Quantum Max Cut on a bipartite graph with 8 vertices and 11 edges

On 8 qubits, hᵢⱼ = (1 − SWAPᵢⱼ)/2 projects on a singlet. Bound the top eigenvalue λ of Σ hᵢⱼ over the 11 edges 1–2, 1–8, 2–3, 2–7, 3–4, 3–6, 4–5, 5–6, 5–8, 6–7, 7–8.

Bounds are rounded outwards (lower ones down, upper ones up). Percentages come from the printed bounds, and the share of λ that the matching achieves is rounded down.

Any state's score bounds λ from below. A maximum cut, {1,3,5,7} | {2,4,6,8}, takes every edge, and scores 11/2 as a product state. Singlets on the matching 1–8, 2–7, 3–6, 4–5 leave 1/4 on the other edges, and score 4 + 7/4 = 5.75.

From above, a star of d edges has Σh ≤ (d+1)/2, so the positive parts of 2⟨h⟩ − 1 form a fractional matching. Its dual, yᵢ + yⱼ ≥ 1 with y = 1 on {1,3,5,7} (0 elsewhere), gives λ ≤ (11 + 4)/2 = 7.5.

Squares of Hermitian operators are nonnegative, and expand by h² = h and {hᵢⱼ, hᵢₖ} = (hᵢⱼ + hᵢₖ − hⱼₖ)/2. Images are under the 4 symmetries generated by (1 4)(2 3)(5 8)(6 7) and (1 4)(2 5)(3 8)(6 7).
  (3 − 2(h₁₂ + h₁₈))² = 9 − 6(h₁₂ + h₁₈) − 2h₂₈, weight 5, 2 images
  (9 − 5h₁₂ − 4(h₂₃ + h₂₇))² = 81 − 45h₁₂ − 38(h₂₃ + h₂₇) − 10(h₁₃ + h₁₇) − 8h₃₇, weight 1, 4 images
  (2 − (h₂₇ + h₆₇ + h₇₈))² = 4 − 2(h₂₇ + h₆₇ + h₇₈) − 0.5(h₂₆ + h₂₈ + h₆₈), weight 19, 2 images
The weighted sum is ≥ 0, with constant 2×5×9 + 4×81 + 2×19×4 = 566. Dropping non-edges, each coefficient of −h should reach 76:
  1–2, 1–8, 3–4, 4–5: 5×6 + 45 = 75, short by 1 each
  2–3, 5–8: 2×38 = 76
  2–7, 3–6, 5–6, 7–8: 38 + 19×2 = 76
  6–7: 2×19×2 = 76
Since h ≤ 1, λ ≤ (566 + 4)/76 = 7.5.

Diagonalization certifies 7.26016 ≤ λ ≤ 7.26017. Measured from the lower end, the stars are 3.3% off and these squares 3.3%. At level k of a hierarchy, a semidefinite program finds the best sum of squares of degree-k polynomials in Paulis or swaps:
  Pauli level 1 (11 moments): λ ≤ 11.0001, 52% off
  swap level 1 (77 moments): λ ≤ 7.3037, 0.60% off
  Pauli level 2 (77 moments, 0.1 s): λ ≤ 7.2669, 0.093% off
  swap level 1 plus products of two edges (188 moments, 0.2 s): λ ≤ 7.26017, <0.001% off

Uncertified ⟨h⟩ at swap level 1 (in brackets, the top eigenstate), for one edge of each symmetry class: 0.72 (0.72) on 1–2, 0.58 (0.57) on 2–3, 0.65 (0.65) on 2–7, 0.65 (0.64) on 6–7. The relaxation puts 7.504 on the 21 pairs within {1,2,3,5,6,7,8}, where a total spin ≥ 1/2 allows (7 − 1)(7 + 3)/8 = 7.5. That constraint with its symmetry images gives 7.3028, closing 2% of the gap.

Total spin 4 scores 0. For each lower total spin S, the top eigenvalue, and its bound from swap level 1 with ⟨hS²⟩ = S(S+1)⟨h⟩ imposed:
  S = 3, irrep [7,1], dimension 8 − 1 = 7: x/2 ≈ 2.855, where x³ − 10x² + 28x − 20 = 0; bound 2.855
  S = 2, irrep [6,2], dimension 28 − 8 = 20: 5.101; bound 5.180
  S = 1, irrep [5,3], dimension 56 − 28 = 28: 6.540; bound 6.644
  S = 0, irrep [4,4], dimension 70 − 56 = 14: 7.260; bound 7.302
Only S = 0 has a bound reaching λ.

By the printed squares alone, the matching achieves 5.75/7.5 ≥ 76.6% of λ.